Building Bazley's bound for ¹A₁, ³B₂ and ¹B₂ in Li₃⁷⁺ (isosceles triangle with apex angle 120°, R = 0.5 bohr)

Two electrons move in the continuum around fixed nuclei: Li(1) and Li(3) are each a distance R from Li(2), at an angle of 120°, where R = 0.5. In atomic units Ĥ = h₁ + h₂ + 1/r₁₂, with h = −∇²/2 − 3/r_Li(1) − 3/r_Li(2) − 3/r_Li(3). Energies omit the nuclear repulsion, 2·9/0.5 + 9/0.866 ≈ 46.39. The point group is C2v, with Li(1) at (0, 0.43, −0.08), Li(2) at (0, 0, 0.17) and Li(3) at (0, −0.43, −0.08). In each of the sectors ¹A₁ (totally symmetric), ³B₂ (transforming like y) and ¹B₂, the levels are E₀ ≤ E₁ ≤ …, with each multiplet counted once. Which configurations carry the lower bound on E₀?

Bounds are rounded outwards (lower ones down, upper ones up). Gaps and percentages come from the printed numbers.

The states of h below −1.91 are counted by the eigenvalues above 1 of its Birman–Schwinger kernel. Expanding that in 1950 Sturmians, with a bound on the rest, shows that eigenvalue number 31 is at most 0.963, so there are only 30: 13×a₁ + 7×b₂ + 7×b₁ + 3×a₂. Gaussian orbitals |i⟩ approximate those, and 6×a₁ + 3×b₂ + a₂ + 3×b₁ more, marked °, allow for correlation. Bounds on their residuals prove h ≥ Σ eᵢ|i⟩⟨i| − 1.91(1 − P), where P projects on all 43. These are the main ones used below, with their radius about the centre of charge, their mean inverse distance from each kind of centre (which shows where they sit) and their e:

orbital | √⟨r²⟩ | ⟨1/r_Li(1)⟩ | ⟨1/r_Li(2)⟩ | e
1a₁ | 0.445 | 2.28 | 3.33 | −16.618
1b₂ | 0.635 | 2.51 | 1.82 | −11.342
2a₁ | 0.740 | 1.60 | 2.08 | −8.451
3a₁ | 1.1 | 1.16 | 1.47 | −6.405
4a₁ | 1.1 | 1.30 | 1.11 | −5.218
2b₂ | 1.3 | 1.03 | 1.01 | −4.686
3b₂ | 1.5 | 0.96 | 0.88 | −4.515
7a₁ | 2.1 | 0.63 | 0.75 | −3.286
7b₂ | 2.7 | 0.53 | 0.50 | −2.507
13a₁ | 3.5 | 0.39 | 0.45 | −1.993
14a₁° | 1.9 | 1.33 | 1.01 | −1.474
9b₂° | 1.4 | 2.07 | 1.59 | −0.538
18a₁° | 1.5 | 1.46 | 2.03 | 0.035
19a₁° | 0.72 | 2.68 | 3.40 | 6.502

Without repulsion a configuration has its bare energy, the sum of its e. A state with an electron outside P is only known to lie above −16.618 − 1.91 = −18.528, a ceiling on every bound from these orbitals. Bazley's projection restores part of the repulsion: by Cauchy–Schwarz, 1/r₁₂ is at least the operator that is (Q r₁₂ Q)⁻¹ on a set Q of configurations and 0 elsewhere, so that replacement lowers every level. A bound is set either by an eigenvalue of the matrix inside Q or by something left outside. Q starts from the lowest configuration. Each later step adds the lowest one outside if that holds the bound down, and otherwise the one that gains most at that step. The first few give a certificate: with their bare energies D on a diagonal and a rounded matrix M ≥ Q r₁₂ Q, completing squares in D + M⁻¹ − x leaves as many negative ones as there are eigenvalues below x. That is done with the exact M⁻¹ and shown rounded, without terms under 0.0005, and rounding M and x can leave it a little below the table's row for the same configurations. The conclusions use each table's last row, and not these short certificates.

¹A₁ has 19·20/2 (a₁⊗a₁) + 10·11/2 (b₂⊗b₂) + 10·11/2 (b₁⊗b₁) + 4·5/2 (a₂⊗a₂) = 310 configurations. From above, 256 correlated Gaussians give −31.0142, which leaves 2.2218 to recover from bare (1a₁)².

added to Q | its bare energy | bound set by | E₀ ≥ | recovered
(1a₁)² | −16.618 − 16.618 = −33.236 | Q's matrix | −31.484 | 78.9%
1a₁ 3a₁ | −16.618 − 6.405 = −23.023 | Q's matrix | −31.425 | 81.5%
(1b₂)² | −11.342 − 11.342 = −22.684 | Q's matrix | −31.381 | 83.5%
1a₁ 18a₁° | −16.618 + 0.035 = −16.583 | Q's matrix | −31.363 | 84.3%
1a₁ 7a₁ | −16.618 − 3.286 = −19.904 | Q's matrix | −31.344 | 85.2%
1a₁ 13a₁ | −16.618 − 1.993 = −18.611 | Q's matrix | −31.325 | 86.0%
(2a₁)² | −8.451 − 8.451 = −16.902 | Q's matrix | −31.312 | 86.6%
all 310 |  | Q's matrix | −31.153 | 93.8%

For the first three, with x = −31.386:

rows of M | rows of M⁻¹, to four decimals | diagonal of D + M⁻¹ − x
0.572  −0.149  −0.124 | 1.8635  0.2325  0.2521 | 0.0135
−0.149  1.062  0.122 | 0.2325  0.9873  −0.1140 | 9.3503
−0.124  0.122  0.804 | 0.2521  −0.1140  1.3000 | 10.0020

The quadratic form is about 10.002(v₃ + 0.025v₁ − 0.011v₂)² + 9.349(v₂ + 0.025v₁)² + 0.0012v₁². Outside Q nothing is below 1a₁ 2a₁ at −25.069, so E₀ ≥ −31.386, against the table's −31.381.

³B₂ has 19·10 (a₁⊗b₂) + 10·4 (b₁⊗a₂) = 230 configurations. From above, 256 correlated Gaussians give −26.5878, which leaves 1.3722 to recover from bare 1a₁ 1b₂.

added to Q | its bare energy | bound set by | E₀ ≥ | recovered
1a₁ 1b₂ | −16.618 − 11.342 = −27.960 | Q's matrix | −26.766 | 87.0%
1b₂ 3a₁ | −11.342 − 6.405 = −17.747 | Q's matrix | −26.734 | 89.3%
1a₁ 3b₂ | −16.618 − 4.515 = −21.133 | Q's matrix | −26.724 | 90.1%
1a₁ 9b₂° | −16.618 − 0.538 = −17.156 | Q's matrix | −26.715 | 90.7%
1a₁ 7b₂ | −16.618 − 2.507 = −19.125 | Q's matrix | −26.707 | 91.3%
1b₂ 2a₁ | −11.342 − 8.451 = −19.793 | Q's matrix | −26.700 | 91.8%
1b₂ 18a₁° | −11.342 + 0.035 = −11.307 | Q's matrix | −26.695 | 92.2%
all 230 |  | Q's matrix | −26.628 | 97.1%

For the first three, with x = −26.726:

rows of M | rows of M⁻¹, to four decimals | diagonal of D + M⁻¹ − x
0.838  −0.173  −0.114 | 1.2394  0.1661  0.0869 | 0.0054
−0.173  1.243  0.092 | 0.1661  0.8306  −0.0396 | 9.8096
−0.114  0.092  1.450 | 0.0869  −0.0396  0.6990 | 6.2920

The quadratic form is about 9.810(v₂ + 0.017v₁ − 0.004v₃)² + 6.292(v₃ + 0.014v₁)² + 0.0014v₁². Outside Q nothing is below 1a₁ 2b₂ at −21.304, so E₀ ≥ −26.726, against the table's −26.724.

¹B₂ has 19·10 (a₁⊗b₂) + 10·4 (b₁⊗a₂) = 230 configurations. From above, 256 correlated Gaussians give −25.8001, which leaves 2.1599 to recover from bare 1a₁ 1b₂.

added to Q | its bare energy | bound set by | E₀ ≥ | recovered
1a₁ 1b₂ | −16.618 − 11.342 = −27.960 | Q's matrix | −26.261 | 78.7%
1a₁ 3b₂ | −16.618 − 4.515 = −21.133 | Q's matrix | −26.221 | 80.5%
1a₁ 9b₂° | −16.618 − 0.538 = −17.156 | Q's matrix | −26.179 | 82.5%
1a₁ 7b₂ | −16.618 − 2.507 = −19.125 | Q's matrix | −26.145 | 84.0%
1b₂ 4a₁ | −11.342 − 5.218 = −16.560 | Q's matrix | −26.120 | 85.2%
1b₂ 19a₁° | −11.342 + 6.502 = −4.840 | Q's matrix | −26.110 | 85.7%
1b₂ 14a₁° | −11.342 − 1.474 = −12.816 | Q's matrix | −26.099 | 86.2%
all 230 |  | Q's matrix | −25.952 | 93.0%

For the first three, with x = −26.185:

rows of M | rows of M⁻¹, to four decimals | diagonal of D + M⁻¹ − x
0.590  −0.149  −0.110 | 1.7887  0.2153  0.2115 | 0.0137
−0.149  1.441  −0.207 | 0.2153  0.7385  0.1547 | 5.7905
−0.110  −0.207  1.141 | 0.2115  0.1547  0.9249 | 9.9539

The quadratic form is about 9.954(v₃ + 0.021v₁ + 0.016v₂)² + 5.788(v₂ + 0.037v₁)² + 0.0015v₁². Outside Q nothing is below 1a₁ 2b₂ at −21.304, so E₀ ≥ −26.185, against the table's −26.179.

Taking out of the full Q every configuration with an orbital of one symmetry lowers the bounds by:

orbitals | ¹A₁ | ³B₂ | ¹B₂
a₁ | 2.083 (to bare (1a₁)²) | 1.332 (to bare 1a₁ 1b₂) | 2.008 (to bare 1a₁ 1b₂)
b₂ | 0.087 | 1.332 (to bare 1a₁ 1b₂) | 2.008 (to bare 1a₁ 1b₂)
b₁ | 0.032 | 0.007 | 0.027
a₂ | 0.003 | 0.007 | 0.027

The full bounds took 18 s. In the vector that attains each (uncertified), the slack comes from the projected repulsion and from replacing h by e. Those two parts reach from the unrounded bound up to that vector's own true energy, and so need not add up to the gap to the Gaussians' upper bound. That gap is also given relative to the ionization energy (the ion's ground energy, from a separate trial function, less this level's upper bound: −16.605 + 31.014 = 14.409 for ¹A₁, −16.605 + 26.587 = 9.982 for ³B₂, −16.605 + 25.800 = 9.195 for ¹B₂).

sector | leading weights | true − projected repulsion | ⟨h₁ + h₂⟩ − bare | gap
¹A₁ | (1a₁)² 0.994, 1a₁ 3a₁ 0.0017, (1b₂)² 0.0013 | 2.1439 − 2.0225 = 0.1214 | 0.0273 | 0.1388 (0.96%)
³B₂ | 1a₁ 1b₂ 0.998, 1b₂ 3a₁ 0.00055, 1a₁ 3b₂ 0.00047 | 1.3272 − 1.3124 = 0.0148 | 0.0270 | 0.0402 (0.40%)
¹B₂ | 1a₁ 1b₂ 0.992, 1a₁ 3b₂ 0.0029, 1a₁ 9b₂° 0.0012 | 2.0724 − 1.9408 = 0.1316 | 0.0324 | 0.1519 (1.7%)